Boundary terms in a cluster bound for the Hubbard model on the kagome strip at n = 1

Spin-½ electrons move on an infinite one-dimensional lattice with sites A, B, C, D and E in each cell. Each cell's bonds, with the far end's cell offset in brackets, are of three types:
  α (spokes): A–B, A–C, A–D, A–E
  β (edges): B–D, C–E
  γ (edges): D–B(1), E–C(1)
Coordination numbers are 4 for A, and 3 for B, C, D and E.

  H = −Σ_bonds t T_ij + Σ_sites U d_i,

with T_ij = Σ_σ (c†_iσ c_jσ + h.c.), n_i = n_i↑ + n_i↓ and d_i = n_i↑ n_i↓. Here t = 1 and U = 4. There is n = 1 electron per site, and e is the ground-state energy per site.

Take the cluster A0 B0 C0 D0 E0 B1, with sites numbered 1 to 6 in that order. Sites are named by position, so B1 is site B of cell 1. Which equalities between the means of equivalent operators raise its lower bound on e most, once the weights of H's own terms are optimized?

Bounds are rounded outwards (lower ones down, upper ones up). Gaps and percentages come from the printed numbers.

Averaging a ground state over the lattice's symmetries keeps its energy and gives equivalent terms equal means. The equivalent sites are B ~ C ~ D ~ E. So if a cluster operator h has the same total coefficient, for each type of term, as one cell of H − μ Σ n_i, then 5e − 5μ = ⟨h⟩, which is at least the lowest level λ of h over all sectors of particle number and Sᶻ. Each bound has its own best μ, and a cluster's means refer to a mixture of the lowest states of h with the right density. The cluster has the bonds α 12 13 14 15, β 24 35, γ 46. Equal weights give
  h = −(T_12 + T_13 + T_14 + T_15 + T_24 + T_35) − 2 T_46 + 4 d_1 + 3.2(d_2 + d_3 + d_4 + d_5 + d_6) − μ[n_1 + 0.8(n_2 + n_3 + n_4 + n_5 + n_6)],
and e ≥ −1.1162 at μ ≈ 3.05. The largest sector has 400 states. Some of the means that should agree are (uncertified)
  d_2 0.138, d_3 0.088, d_4 0.184, d_5 0.088, d_6 0.221;
  T_12 1.386, T_13 0.547, T_14 0.456, T_15 0.547;
  T_24 0.495, T_35 1.498;
  n_2 1.035, n_3 0.924, n_4 1.016, n_5 0.924, n_6 1.101.
The optimized weights, at μ = 2.3, round to
  h = −0.89 T_12 − 0.92(T_13 + T_15)/2 − 2.19 T_14 − 1.82 T_24 − 0.18 T_35 − 2 T_46 + 4 d_1 + 2.01 d_2 + 0.89(d_3 + d_5)/2 + 10.72 d_4 + 2.38 d_6 − 2.3 n_1 − 1.59 n_2 − 0.79(n_3 + n_5)/2 − 5.97 n_4 − 0.85 n_6.
With 0, 1, 2, … electrons the lowest levels are about 0.00, −8.09, −13.14, −14.44, −15.34, −16.04, −16.124, −16.116, −15.92, −15.18, −13.44, −9.79, −3.00. The proved minimum gives e ≥ [−16.1239 + 2.3 × 5]/5 ≥ −0.9248. A separate certificate, not shown, has less rounded coefficients, and its own minimum over all particle numbers gives −0.9239.

Upper bounds come from trial states. Uncorrelated sites, filled at random so as to minimize just the on-site terms, have energy 0. A Hartree–Fock state in a doubled cell (local spins up to 0.34, hardly any net spin) gives e ≤ −0.6103. Matrix-product states of bond dimension 16, 40 and 100 give e ≤ −0.6835, −0.7287 and −0.7402. A gap is the distance from a lower bound to −0.7402, relative to the energy 0.7402 gained over the uncorrelated sites.

If operators F and G are equivalent in the lattice, a multiple of F − G may be added to h, and the best one forces ⟨F⟩ = ⟨G⟩. We write S_i for the spin at i, X_ij = Σ_σ (c†_iσ c_jσ + h.c.) n_i,−σ, S_ij = ½ c†_i σ c_j + h.c. (σ being the Pauli matrices) and R_kij = c†_k↑ c†_k↓ (c_i↓ c_j↑ + c_j↓ c_i↑) + h.c. For the five types of operator whose means disagree most, among simple ones on up to three orbitals, imposing just the most violated relation gives
  n_2 T_45 − n_4 T_23, with mean 0.306: e ≥ −0.9208;
  n_2 T_34 − n_4 T_25, with mean 0.305: e ≥ −0.9208;
  T_45 − T_23, with mean 0.255: e ≥ −0.9220;
  T_34 − T_25, with mean 0.254: e ≥ −0.9220;
  n_1 T_45 − n_1 T_23, with mean 0.206: e ≥ −0.9224.
Each step below makes such trials and keeps the best, reoptimizing all coefficients. An arrow is a translation, and ~ another symmetry.
step | F | G | their sites | ⟨F⟩, ⟨G⟩ before | both after | lower bound | its rise as a share of the starting gap
1 | n_2 T_45 | n_4 T_23 | B0 D0 E0 ~ D0 B0 C0 | −0.081, −0.387 | −0.075 | −0.9208 | 1.7%
2 | n_5 T_34 | n_4 T_25 | E0 C0 D0 ~ D0 B0 E0 | −0.198, −0.540 | −0.219 | −0.9164 | 2.4%
3 | n_2 n_3 n_4 | n_2 n_3 n_5 | B0 C0 D0 ~ B0 C0 E0 | 0.967, 0.868 | 0.969 | −0.9122 | 2.3%
4 | S_2·S_14 | S_4·S_12 | B0 A0 D0 ~ D0 A0 B0 | −0.125, −0.179 | −0.152 | −0.9083 | 2.1%
5 | S_1·S_45 | S_1·S_23 | A0 D0 E0 ~ A0 B0 C0 | −0.178, −0.230 | −0.195 | −0.9070 | 0.7%
6 | X_65 | X_56 | B1 E0 ~ E0 B1 | −0.155, −0.227 | −0.183 | −0.9058 | 0.7%
7 | X_53 | X_24 | E0 C0 ~ B0 D0 | 0.441, 0.374 | 0.387 | −0.9046 | 0.7%
8 | S_3·S_25 | S_2·S_34 | C0 B0 E0 ~ B0 C0 D0 | 0.105, 0.060 | 0.057 | −0.9042 | 0.2%
9 | R_234 | R_325 | B0 C0 D0 ~ C0 B0 E0 | −0.031, −0.078 | −0.035 | −0.9037 | 0.3%
10 | S_2·S_15 | S_3·S_14 | B0 A0 E0 ~ C0 A0 D0 | 0.093, 0.050 | 0.056 | −0.9029 | 0.4%
11 | n_5 S_1·S_2 | n_2 S_1·S_5 | E0 A0 B0 ~ B0 A0 E0 | −0.146, −0.192 | −0.167 | −0.9021 | 0.4%
12 | S_5·S_23 | S_3·S_45 | E0 B0 C0 ~ C0 D0 E0 | 0.096, 0.058 | 0.059 | −0.9018 | 0.2%
13 | n_4 S_2·S_5 | n_5 S_3·S_4 | D0 B0 E0 ~ E0 C0 D0 | 0.047, 0.001 | 0.005 | −0.9015 | 0.2%
14 | S_1·S_34 | S_1·S_25 | A0 C0 D0 ~ A0 B0 E0 | −0.181, −0.212 | −0.193 | −0.9011 | 0.2%
15 | S_1·S_24 | S_1·S_35 | A0 B0 D0 ~ A0 C0 E0 | −0.158, −0.188 | −0.167 | −0.9005 | 0.3%

At step 4 the largest mismatch, 0.068 between X_65 and X_56, would have gained 0.0010, against 0.0039 for the one kept.

Optimizing the weights of H's terms imposes 12 relations and gives −0.9239. Whole families, with P_ij = c†_i↑ c†_i↓ c_j↓ c_j↑ + h.c. and Y_ij = Σ_σ (c†_iσ c_jσ + h.c.)(n_i,−σ − n_j,−σ)², add to that:
family | more relations | lower bound | share of that gap closed
+ S_k·S_ij | 21 | −0.9067 | 9.4%
+ n_k T_ij | 21 | −0.9114 | 6.8%
+ X_ij | 17 | −0.9131 | 5.9%
+ R_kij | 21 | −0.9153 | 4.7%
+ d_k T_ij | 21 | −0.9159 | 4.4%
+ T_ij | 2 | −0.9165 | 4.0%
+ n_i n_j | 6 | −0.9169 | 3.8%
+ n_k n_i n_j | 6 | −0.9170 | 3.8%
+ Y_ij | 6 | −0.9173 | 3.6%
+ n_i d_j | 17 | −0.9176 | 3.4%
+ n_k S_i·S_j | 21 | −0.9188 | 2.8%
+ d_k S_i·S_j | 21 | −0.9191 | 2.6%
+ d_i d_j | 6 | −0.9224 | 0.8%
+ S_i·S_j | 6 | −0.9233 | 0.3%
+ P_ij | 6 | −0.9235 | 0.2%
+ the families on up to two orbitals together | 66 | −0.9039 | 11%
The first eight families' largest mismatches at the optimized weights are S_4·S_35 0.016 against S_2·S_35 −0.103; n_2 T_45 −0.081 against n_4 T_23 −0.387; X_45 −0.061 against X_23 −0.175; R_534 −0.020 against R_325 −0.116; d_2 T_34 0.003 against d_4 T_25 −0.055; T_45 −0.141 against T_23 −0.396; n_2 n_4 0.983 against n_3 n_5 0.925; n_2 n_4 n_5 0.948 against n_2 n_3 n_5 0.849.

Result: −0.9005 ≤ e ≤ −0.7402, a gap of 22%. The lower bound comes from step 15, by a separate certificate that is not shown. The best mean-field energy found, −0.6103, is too high by 0.1299 to 0.2902.